Bottom of the lowest band, from local energies, in an orthorhombic lattice with space group Pccn

A particle in the infinite continuum has H = −∇² + V, where

V = 3 C₁ + 3 C₂ − 2.5 C₃
C₁ = sin x sin y
C₂ = cos x cos y cos z
C₃ = cos x sin 2y sin z

The coordinates are the phases bᵢ·r of the cell's reciprocal basis, so ∇² = ∂x² + 0.75∂y² + 1.25∂z², with energies in units of ħ²b₁²/2m. Reciprocal vectors G = (h, j, l) have integer entries, and |G|² = h² + 0.75j² + 1.25l². Bound the least energy E₀, which is measured from V's mean.

Bounds are rounded outwards (lower ones down, upper ones up). Percentages come from the printed numbers.

Term by term V ≥ −(3×1 + 3×1 + 2.5×1) = −8.5, and subdividing the cell proves V ≥ v = −3.91. To improve on E₀ ≥ −3.91, write H = (∇ + ∇S)†·(∇ + ∇S) + ε, with S real and periodic. Here ε = V + ∇²S − |∇S|² is the local energy of exp(−S). The first term is nonnegative and annihilates exp(−S), so min ε ≤ E₀ ≤ max ε (Barta).

Build S from C₁, C₂ and C₃. Each symmetrized wave C below has −∇²C = tC, so its coefficient in ∇Cᵢ·∇Cⱼ is that in CᵢCⱼ times (tᵢ + tⱼ − t)/2.

wave | t | size at most
C₁ | 1.75 | 1
C₂ | 3 | 1
C₃ | 5.25 | 1
C₄ = cos 2y | 3 | 1
C₅ = cos 2x | 4 | 1
C₆ = cos 2z | 5 | 1
C₇ = sin y sin 2z | 5.75 | 1
C₈ = sin 2x cos y sin z | 6 | 1
C₉ = cos 2x cos 2y | 7 | 1
C₁₀ = cos 2y cos 2z | 8 | 1
C₁₁ = sin 2x sin 2y cos z | 8.25 | 1
C₁₂ = cos 2x cos 2z | 9 | 1
C₁₃ = cos 2x sin y sin 2z | 9.75 | 1
C₁₄ = sin 3y sin 2z | 11.75 | 1
C₁₅ = sin 2x cos 3y sin z | 12 | 1
C₁₆ = cos 2x cos 2y cos 2z | 12 | 1
C₁₇ = cos 4y | 12 | 1
C₁₈ = cos 2x sin 3y sin 2z | 15.75 | 1
C₁₉ = cos 2x cos 4y | 16 | 1
C₂₀ = cos 4y cos 2z | 17 | 1
C₂₁ = cos 2x cos 4y cos 2z | 21 | 1

C₁² = 1/4 − (1/4) C₄ − (1/4) C₅ + (1/4) C₉, so |∇C₁|² = 7/16 − (1/16) C₄ + (1/16) C₅ − (7/16) C₉
C₁C₂ = (1/4) C₁₁, so ∇C₁·∇C₂ = −(7/16) C₁₁
C₁C₃ = (1/4) C₈ − (1/4) C₁₅, so ∇C₁·∇C₃ = (1/8) C₈ + (5/8) C₁₅
C₂² = 1/8 + (1/8) C₄ + (1/8) C₅ + (1/8) C₆ + (1/8) C₉ + (1/8) C₁₀ + (1/8) C₁₂ + (1/8) C₁₆, so |∇C₂|² = 3/8 + (3/16) C₄ + (1/8) C₅ + (1/16) C₆ − (1/16) C₉ − (1/8) C₁₀ − (3/16) C₁₂ − (3/8) C₁₆
C₂C₃ = (1/8) C₇ + (1/8) C₁₃ + (1/8) C₁₄ + (1/8) C₁₈, so ∇C₂·∇C₃ = (5/32) C₇ − (3/32) C₁₃ − (7/32) C₁₄ − (15/32) C₁₈
C₃² = 1/8 + (1/8) C₅ − (1/8) C₆ − (1/8) C₁₂ − (1/8) C₁₇ − (1/8) C₁₉ + (1/8) C₂₀ + (1/8) C₂₁, so |∇C₃|² = 21/32 + (13/32) C₅ − (11/32) C₆ − (3/32) C₁₂ + (3/32) C₁₇ + (11/32) C₁₉ − (13/32) C₂₀ − (21/32) C₂₁

For S = s₁C₁ + s₂C₂ + s₃C₃, ε has mean −0.4375 s₁² − 0.375 s₂² − 0.65625 s₃², and its terms include C₁ times 3 − 1.75 s₁, C₂ times 3 − 3 s₂ and C₃ times −2.5 − 5.25 s₃.

The coefficients 12/7, 1 and −10/21 would make ∇²S cancel V. Tuned for a term-by-term estimate, S = 0.25 C₁ + 0.69 C₂ − 0.47 C₃ gives
ε = −0.350846875 + 2.5625 C₁ + 0.93 C₂ − 0.0325 C₃ − 0.0853625 C₄ − 0.153159375 C₅ + 0.046178125 C₆ + 0.10134375 C₇ + 0.029375 C₈ + 0.0571 C₉ + 0.0595125 C₁₀ + 0.1509375 C₁₁ + 0.109978125 C₁₂ − 0.06080625 C₁₃ − 0.14188125 C₁₄ + 0.146875 C₁₅ + 0.1785375 C₁₆ − 0.020709375 C₁₇ − 0.30403125 C₁₈ − 0.075934375 C₁₉ + 0.089740625 C₂₀ + 0.144965625 C₂₁.
The waves add up to at most 5.482 in size, so E₀ ≥ −5.84, which is no better than v.

Tuned for the true minimum, S = 0.8 C₁ + 0.49 C₂ − 0.37 C₃ gives
ε = −0.459878125 + 1.6 C₁ + 1.53 C₂ − 0.5575 C₃ − 0.00501875 C₄ − 0.125628125 C₅ + 0.032053125 C₆ + 0.05665625 C₇ + 0.074 C₈ + 0.29500625 C₉ + 0.0300125 C₁₀ + 0.343 C₁₁ + 0.057853125 C₁₂ − 0.03399375 C₁₃ − 0.07931875 C₁₄ + 0.37 C₁₅ + 0.0900375 C₁₆ − 0.012834375 C₁₇ − 0.16996875 C₁₈ − 0.047059375 C₁₉ + 0.055615625 C₂₀ + 0.089840625 C₂₁.
Subdivision proves −1.76 ≤ ε ≤ 1.7 everywhere.

Since min ε is concave in S, it can be maximized numerically, and then proved by subdivision. The listed waves join S in order of their terms' sizes in the last ε above. The shortfall is measured from the upper end of −1.2817 ≤ E₀ ≤ −1.2816, which Ritz's method and a Schur complement give in 477 fully symmetric functions (the ground state is positive, so it has that symmetry).

waves in S | rounded coefficients of C₁, C₂, C₃ | E₀ ≥ | relative shortfall | time
C₁, C₂ and C₃ | 0.80, 0.49, −0.37 | −1.76 | 37% | 0.7 s
+ C₁₁, C₁₅ | 0.79, 0.49, −0.34 | −1.75 | 37% | 1.4 s
+ C₅, C₉, C₁₈ | 1.1, 0.62, −0.40 | −1.56 | 22% | 5.6 s
+ C₈, C₁₂, C₁₄, C₁₆, C₂₁ | 1.1, 0.72, −0.40 | −1.48 | 15% | 0.8 s
+ C₄, C₆, C₇, C₁₀, C₁₃, C₁₇, C₁₉, C₂₀ | 1.1, 0.73, −0.41 | −1.39 | 8.5% | 0.98 s
+ 21 more from the previous row's ε | 1.3, 0.79, −0.43 | −1.325 | 3.4% | 2.3 s

Second-order perturbation theory gives −3²×(1/4)/1.75 − 3²×(1/8)/3 − 2.5²×(1/8)/5.25 ≈ −1.810, which is provably too low, by about 41% of |E₀|.

Scale V by λ, and compare the first row's bound and relative shortfall with those of the Schur complement on the 7 functions of least t, which lowers λV among the rest to a floor proved afresh for each λ. Barta's bounds use the unrounded coefficients.

λ | E₀ at most | floor of λV | rounded coefficients in S | Barta | Schur
0.25 | −0.10900 | −0.977 | 0.34, 0.19, −0.11 | −0.216 (98%) | −0.10914 (0.13%)
1 | −1.2816 | −3.91 | 0.80, 0.49, −0.37 | −1.76 (37%) | −1.345 (4.9%)
4 | −8.74 | −15.7 | 1.5, 1.2, −1.0 | −10.20 (17%) | −12.78 (46%)
16 | −46.1 | −62.5 | 2.9, 2.6, −2.4 | −50.2 (8.9%) | −69.1 (50%)

Barta's bound is the higher only at λ = 4 and 16.